Hydrogen in a hard sphere with an electric field

In atomic units and without spin, H = ½p² − 1/r + 3z in the continuum ball r < 2, with ψ = 0 at its wall. Enclose E, the lowest level with L_z = 1. Levels are counted within that sector.

Bounds are rounded outwards (lower ones and floors down, upper ones up). Gaps come from the printed numbers.

Split off U = 3z, which is at least −6 in the ball. The rest separates, and local energies bound its first levels:
level | orbital | at least | with U = −6
1 | 2p | 1.576 | −4.424
2 | 3d | 3.327 | −2.673
3 | 4f | 5.342 | −0.658
4 | 3p | 6.269 | 0.269
5 | 5g | 7.646 | 1.646
6 | 4d | 9.314 | 3.314
7 | 6h | 10.245 | 4.245

Try f = r(2 − r)Y(1, 1), where Y(ℓ, m) are normalized spherical harmonics with Condon–Shortley signs.
  zY(1, 1) = r[(√5/5)Y(2, 1)], and ⟨r⟩ = 5/4.
With ⟨½p²⟩ = 21/8 and ⟨1/r⟩ = 7/8, E ≤ 2.625 − 0.875 ≤ 1.750, and the variance is 5.188. Temple's bound E ≥ ⟨H⟩ − variance/(ρ − ⟨H⟩) needs a floor ρ under level 2 but above ⟨H⟩, and −2.673 is too low.

To raise it, replace U by sU − 6(1 − s), so that every level rises with s. A floor ρ for one level then stays valid at larger s. There, each negative root of (H − ρ)v = μ(H − ρ)²v in a basis gives a floor ρ + 1/μ for one of the levels below (Lehmann). With 105 polynomials, and each s chosen beforehand from their Ritz values:
s | floor used | new floors, from level 1 | seconds, given the matrices
0.1 | 4.245 for level 7 | −3.839, −2.078, −0.060, 0.864, 2.246, 3.912 | 0.005
0.35 | 3.912 for level 6 | −2.497, −0.634, 1.420, 2.314, 3.741 | 0.005
0.55 | 3.741 for level 5 | −1.536, 0.473, 2.580, 3.437 | 0.004
0.65 | 3.437 for level 4 | −1.087, 1.008, 3.148 | 0.005
1 | 3.148 for level 3 | 0.344, 2.788 | 0.004
With ρ = 2.788 as the floor for level 2, the single function f gives E ≥ 1.7500 − 5.188/1.038 ≥ −3.3. Four orthogonal functions, each normalized, do better:
function | row of H | row of H² | coefficient
r(2 − r)Y(1, 1) | 1.750, 1.732, 0, 0 | 8.250, 10.392, 5.328, 3.545 | 10
r²(2 − r)Y(2, 1) | 1.732, 3.750, 1.809, 2.047 | 10.392, 30.505, 53.107, 21.810 | −7
r²(2 − r)(r − 7/5)Y(2, 1) | 0, 1.809, 11.131, 0.741 | 5.328, 53.107, 237.622, 22.359 | 1
r³(2 − r)Y(3, 1) | 0, 2.047, 0.741, 6.188 | 3.545, 21.810, 22.359, 72.058 | 1
That mixture has ⟨H⟩ ≈ 81.087/151 ≈ 0.5370, ⟨H²⟩ ≈ 347.885/151 ≈ 2.3039 and variance 2.016, so −0.36 ≤ E ≤ 0.54.

Lehmann's lower bound is Temple's for the best mixture. Here it and Ritz's upper bound use polynomials in r, x, y and z that vanish at the wall, and Δ ≈ 2.44 is the distance to level 2.
degree | functions | Lehmann from 2.788 | Ritz | gap/Δ | seconds, given the matrices
2 | 1 | −3.3 | 1.8 | 2.1 | 0.003
3 | 3 | −0.02 | 0.72 | 0.30 | 0.004
4 | 6 | 0.31 | 0.43 | 0.049 | 0.003
5 | 10 | 0.341 | 0.356 | 0.0061 | 0.004
6 | 15 | 0.3440 | 0.3456 | 6.6e-4 | 0.004
8 | 28 | 0.344659 | 0.344679 | 8.2e-6 | 0.004
10 | 45 | 0.34467543 | 0.34467561 | 7.4e-8 | 0.005
The first floor, −2.673, is below E itself.

The best function has ⟨z⟩ ≈ −0.723 (f has 0), and its largest weights are 0.5825 on Y(1, 1), 0.3451 on Y(2, 1), 0.0660 on Y(3, 1), 0.0060 on Y(4, 1) and 3.1e-4 on Y(5, 1) (uncertified).

Scaling the applied field:
factor | steps in s | level 2's floor before | after | lower | upper
0.1 | 1 | 2.727 | 3.322 | 1.56164 | 1.56165
0.3 | 1 | 1.527 | 3.283 | 1.44876 | 1.44877
0.7 | 3 | −0.873 | 3.072 | 0.92989 | 0.92990
1 | 5 | −2.673 | 2.788 | 0.34467 | 0.34468
1.3 | 6 | −4.473 | 2.401 | −0.36009 | −0.36008